Hydrogen at the focus of a hard spheroid

Let r₁ and r₂ be the distances from z = −0.25 and z = 0.25 on the axis. An electron is kept to r₁ + r₂ < 1, with ψ = 0 on the boundary and H = −½∇² − 1/r₂, in atomic units. Enclose E, the lowest level with L_z = 1, in the 3D continuum.

Bounds are rounded outwards (lower ones down, upper ones up), as are the least and greatest ratios before they are added. Gaps come from the printed numbers.

Removing the wall gives E ≥ −1/8. The ball of radius 0.25 about the nucleus fits inside, so a local-energy bound in it gives E ≤ 154.2. The ball of radius 0.75 contains the cavity, so a local-energy bound in it gives E ≥ 15.4583.

With ξ, η = (r₁ ± r₂)/0.5 and ψ = (x + iy) f(ξ)g(η), 2r₁r₂(H − ε)ψ/ψ = α(ξ) + β(η), where
  αf = (1 − ξ²)f″ − 4ξf′ − (0.125εξ² + ½ξ)f,
  βg = (η² − 1)g″ + 4ηg′ + (0.125εη² − ½η)g.
For positive f and g that vanish at the wall, min α + min β ≥ 0 proves E ≥ ε, and max α + max β ≤ 0 proves E ≤ ε, since (H − ε)ψ/ψ then has one sign (Barta). Put ξ = 1 + t in f and η = 1 − 2t in g, with derivatives in t from now on. When a quotient's numerator and denominator are expanded in t^j(1 − t)^(n − j), it is a weighted mean of the ratios of their coefficients.

At ε = 46:
  αf = −(2t + t²)f″ − (4 + 4t)f′ − (6.25 + 12t + 5.75t²)f, and a finite α needs f″(1) = −(8/3)f′(1),
  f = (1 − t)(27 − 10t − 9t² + 4t³) = 27 − 37t + t² + 13t³ − 4t⁴,
  α = (−20.75 + 22.5t − 17t² + 28.5t³ + 3.75t⁴ − 23t⁵)/(27 − 10t − 9t² + 4t³),
  with ratios −20.75/27 ≈ −0.769, −81.25/125 ≈ −0.650, −134.5/221 ≈ −0.609, −95/187 ≈ −0.508, −4/76 ≈ −0.053, −6/12 ≈ −0.500.
  βg = −(t − t²)g″ − (2 − 4t)g′ + (5.25 − 22t + 23t²)g,
  g = 4 + 8t − 3t² − 16t³ + 12t⁴ − 2t⁵,
  β = (5 + 4t + 62.25t² − 362t³ + 742t⁴ − 722.5t⁵ + 320t⁶ − 46t⁷)/(4 + 8t − 3t² − 16t³ + 12t⁴ − 2t⁵),
  with ratios 5/4 ≈ 1.250, 39/36 ≈ 1.083, 191.25/129 ≈ 1.483, 184.25/229 ≈ 0.805, 171.5/218 ≈ 0.787, 119/112 ≈ 1.063, 23.25/29 ≈ 0.802, 2.75/3 ≈ 0.917.
Since −0.77 + 0.78 > 0, E ≥ 46.

At ε = 52:
  αf = −(2t + t²)f″ − (4 + 4t)f′ − (7 + 13.5t + 6.5t²)f,
  f = (1 − t)(13 − 4t − 5t² + 2t³) = 13 − 17t − t² + 7t³ − 2t⁴,
  α = (−23 + ½t − 5.5t² + 23.5t³ + 5.5t⁴ − 13t⁵)/(13 − 4t − 5t² + 2t³),
  with ratios −23/13 ≈ −1.769, −114.5/61 ≈ −1.877, −233.5/109 ≈ −2.142, −220/93 ≈ −2.366, −77/38 ≈ −2.026, −12/6 ≈ −2.000.
  βg = −(t − t²)g″ − (2 − 4t)g′ + (6 − 25t + 26t²)g,
  g = 1 + 3t + t² − 9t³ + 6t⁴ − t⁵,
  β = (−t + 75t² − 283t³ + 485t⁴ − 430t⁵ + 181t⁶ − 26t⁷)/(1 + 3t + t² − 9t³ + 6t⁴ − t⁵),
  with ratios 0/1 ≈ 0.000, −1/10 ≈ −0.100, 69/40 ≈ 1.725, 77/76 ≈ 1.013, 83/75 ≈ 1.107, 62/39 ≈ 1.590, 13/10 ≈ 1.300, 1/1 ≈ 1.000.
Since −1.76 + 1.73 < 0, E ≤ 52.

Polynomials fitted to flatten α and β do better, and are checked exactly. Numerical solutions guide the fits and each ε. The ranges are taken at ε ≈ E, and gaps are relative to the rise 48.1 above the free level.
degree | range of α | range of β | lower | upper | relative gap | seconds
2 | 4.5 | 1.1 | 43 | 71 | 0.58 | 0.07
3 | 2.1 | 0.84 | 42 | 68 | 0.54 | 0.1
4 | 0.12 | 0.076 | 47.47 | 48.41 | 0.020 | 0.08
6 | 0.0014 | 0.0027 | 47.926 | 47.946 | 4.2e-4 | 0.09
8 | 9.1e-6 | 5.6e-5 | 47.93597 | 47.93629 | 6.7e-6 | 0.1
11 | 3.5e-9 | 2.3e-7 | 47.9361296 | 47.9361308 | 2.5e-8 | 0.2
15 | 1.4e-14 | 1.2e-11 | 47.936130174951 | 47.936130175013 | 1.3e-12 | 0.2
α and β approach the separation constants −1.050 and 1.050 (uncertified).

Varying the wall's ξ:
wall's ξ | lower | upper
1.7 | 75.90360 | 75.90361
2 | 47.93613 | 47.93614
2.4 | 29.96193 | 29.96194
2.8 | 20.54729 | 20.54730